Delsarte–Yudin bounds for 88 particles on the sphere S² with the Riesz repulsion 1/r⁶

N = 88 classical particles lie on the unit sphere in ℝ³, and r is the chord between two. The energy E sums 1/r⁶ over all 3828 pairs, and E₀ is its minimum.

Bounds are rounded outwards (lower ones down, upper ones up). Gaps come from the printed bounds, and shares of the gap are rounded so that they add up.

With t = x·y = 1 − r²/2, a pair has f(t) = 1/(2 − 2t)³. The zonal polynomials of S² are P₁ = t, P₂ = (3t² − 1)/2, P₃ = (5t³ − 3t)/2, P₄ = (35t⁴ − 30t² + 3)/8, P₅ = (63t⁵ − 70t³ + 15t)/8, P₆ = (231t⁶ − 315t⁴ + 105t² − 5)/16, … By the addition theorem, each structure factor S_k = 1 + (1/44) Σ_pairs P_k(t) is a sum of squares. For h = Σ c_k P_k,
E = 3872 c₀ − 44 h(1) + Σ_pairs (f − h) + 44 Σ_(k≥1) c_k S_k,
so E₀ ≥ 3872 c₀ − 44 h(1) if h ≤ f and c₁, c₂, … ≥ 0.

Where should h touch f? The uniform moments are ⟨t^j⟩ = 0, 1/3, 0, 1/5, 0, 1/7, 0, 1/9, 0, … If S₁ to S_m vanished, a particle's 87 partners would have Σ t^j = 88⟨t^j⟩ − 1 = −1, 85/3, −1, 83/5, −1, 81/7, −1, 79/9, −1, … up to j = m. Rule m, the Gauss or Radau quadrature for these sums, puts w partners at each root t of a polynomial. As f's derivatives are nonnegative, its Hermite interpolant there is an h ≤ f. Each has c_k ≥ 0, and proves E₀ ≥ 44 Σ w f. The last column is the rule's own 1 + Σ w P_(m+1)(t), which no real configuration can make negative. The table skips some m, and its entries are calculated from the unrounded t and w.
m | polynomial | t (w) | f(t) | lower bound | S_(m+1)
1 | 87t + 1 | −0.011 (87) | 0.1208 | 462 | −42
2 | (t + 1)(129t − 41) | −1 (21.74), 0.318 (65.26) | 0.01563, 0.3938 | 1145 | −47
3 | 126t² + 3t − 41 | −0.582 (43.47), 0.559 (43.53) | 0.03154, 1.454 | 2845 | −32
4 | (t + 1)(205t² − 76t − 41) | −1 (9.66), −0.299 (44.54), 0.669 (32.8) | 0.01563, 0.05706, 3.462 | 5115 | −34
5 | 395t³ + 15t² − 231t − 3 | −0.778 (24.13), −0.013 (38.61), 0.753 (24.26) | 0.02226, 0.1203, 8.249 | 9035 | −26
7 | 630t⁴ + 35t³ − 525t² − 15t + 51 | −0.863 (15.08), −0.350 (28.28), 0.321 (28.3), 0.836 (15.33) | 0.01933, 0.05085, 0.3989, 28.56 | 19846 | −22
11 | 6006t⁶ + 693t⁵ − 7875t⁴ − 630t³ + 2520t² + 105t − 115 | −0.934 (7.38), −0.668 (15.53), −0.255 (20.16), 0.213 (20.19), 0.628 (15.68), 0.901 (8.07) | 0.01728, 0.02691, 0.06326, 0.2561, 2.428, 129.4 | 47943 | −16
15 | degree 8 | −0.963 (4.19), −0.809 (9.21), …, 0.454 (13.64), 0.729 (10.38), 0.917 (6.05) | 0.01653, 0.02112, …, 0.7666, 6.291, 221.1 | 62430 | −5.5
16 | degree 9 | −1 (0.95), −0.922 (5.72), …, 0.469 (13.01), 0.733 (10.07), 0.918 (5.99) | 0.01563, 0.01761, …, 0.8337, 6.604, 224.8 | 62860 | 2.4
At m = 17, the rule has a root outside (−1, 1). Rule 16 has S₁₈ = 19, S₁₉ = −3.0, S₂₀ = −5.8, S₂₁ = 0.66, S₂₂ = −0.42.

For an explicit h of degree 5, round the nodes to −0.8, −0.8, 0, 0, 0.8, 0.8 (doubled where h is tangent). Calculated unrounded and shown to 4 decimals, f's divided differences are
order 0: 0.0214, 0.0214, 0.125, 0.125, 15.625, 15.625
order 1: 0.0357, 0.1295, 0.375, 19.375, 234.375
order 2: 0.1172, 0.3069, 23.75, 268.75
order 3: 0.2372, 14.6519, 306.25
order 4: 9.0092, 182.2488
order 5: 108.2747
h = 0.0214 + 0.0357(t + 0.8) + 0.1172(t + 0.8)² + 0.2372(t + 0.8)²t + 9.0092(t + 0.8)²t² + 108.2747(t + 0.8)²t²(t − 0.8)
= 0.125 + 0.375t − 49.1741t² − 54.6439t³ + 95.629t⁴ + 108.2747t⁵
= 2.8594 + 13.9921 P₁ + 21.8624 P₂ + 26.2645 P₃ + 21.8581 P₄ + 13.7492 P₅.
Here f − h = (t + 0.8)²t²(t − 0.8)² f⁽⁶⁾(ξ)/720 ≥ 0, h(1) = 100.5857 and E₀ ≥ 6645.

Rule 16 violates S₁₉ ≥ 0. Linear programs go further, with h ≤ f proved in interval arithmetic.
degree | k > 16 held at S_k ≈ 0 | nearest shells t (w) with w ≥ 0.01, uncertified | lower bound | next S_k ≤ −0.002 (k ≤ 42) | seconds
19 | 19 | 0.469 (12.98), 0.734 (10.06), 0.918 (5.99) | 62872 | S₂₀ = −8.7 | 0.1
20 | 19, 20 | 0.473 (12.76), 0.734 (10), 0.918 (5.98) | 62930 | S₂₁ = −8.2 | 0.2
21 | 19, 20, 21 | 0.479 (12.35), 0.735 (9.91), 0.918 (5.97) | 62998 | S₂₂ = −10 | 0.1
22 | 19, 20, 21, 22 | 0.492 (11.13), 0.737 (9.75), 0.918 (5.95) | 63094 | S₂₃ = −9.9 | 0.1
42 | 19, 20, 21, 22, 23, 24, 25, 26, 27, 28, 29, 32, 33, 37, 38, 39, 40, 41 | 0.689 (5.51), 0.764 (5.36), 0.919 (5.83) | 63638 | – | 0.3

The best of 1000 numerical descents has, numerically, the point group D2, 22 kinds of site and the Delaunay coordinations 5 (×12), 6 (×76), with t from −1 to 0.930. Its verified energy gives 63638 ≤ E₀ ≤ 65931. Relative to the upper bound, the gap is 99% at degree 1, 98% at 2, 96% at 3, 92% at 4, 86% at 5, 70% at 7, 27% at 11, 5.3% at 15, 4.7% at 16, 4.6% at 19, 4.6% at 20, 4.4% at 21, 4.3% at 22 and 3.5% at 42.

Of the remaining gap of 2293, Σ (f − h) supplies 55.8% (all shares are uncertified, and from unrounded values). Here the trial's pairs are assigned to the relaxed optimum's nearest shell in t, for the first 7 of 18:
r | partners, relaxed | partners, trial | share of gap
0.403 | 5.83 | 5.86 | 52.7%
0.687 | 5.36 | 5.41 | 2.4%
0.789 | 5.51 | 5.73 | 0.5%
1.020 | 9.44 | 9.14 | 0.2%
1.138 | 4.88 | 5.27 | under 0.1%
1.270 | 2.18 | 3.09 | under 0.1%
1.328 | 9.74 | 7.91 | under 0.1%
The S_k supply 44.2%, with 20.0% from those that the next table leaves out. Forbidding P_k at degree 42 adds the last column to the relative gap. A 0 means zero within the solvers' tolerance.
k | c_k | relaxed S_k | trial S_k | share of gap | loss
1 | 144 | 0 | 0 | 0% | 96%
2 | 223 | 0 | 0.00088 | 0.4% | 95%
12 | 82.9 | 0 | 0.027 | 4.4% | 20%
14 | 27.6 | 0 | 0.019 | 1.0% | 7.2%
15 | 12.0 | 0 | 0.076 | 1.8% | 2.9%
16 | 3.38 | 0 | 1.5 | 10.0% | 0.15%
17 | 0 | 9.3 | 8.0 | 0% | 0
18 | 0 | 5.5 | 3.6 | 0% | 0
19 | 1.74 | 0 | 0.37 | 1.2% | 0.46%
20 | 3.83 | 0 | 0.73 | 5.4% | 0.63%

No slack term can exceed the gap, so a ground state has every r ≥ 0.25 (by interval bounds on the last f − h; the trial's least is 0.374) and S₁ ≤ 2293/(44c₁) ≤ 0.37, or |Σx| ≤ 5.8.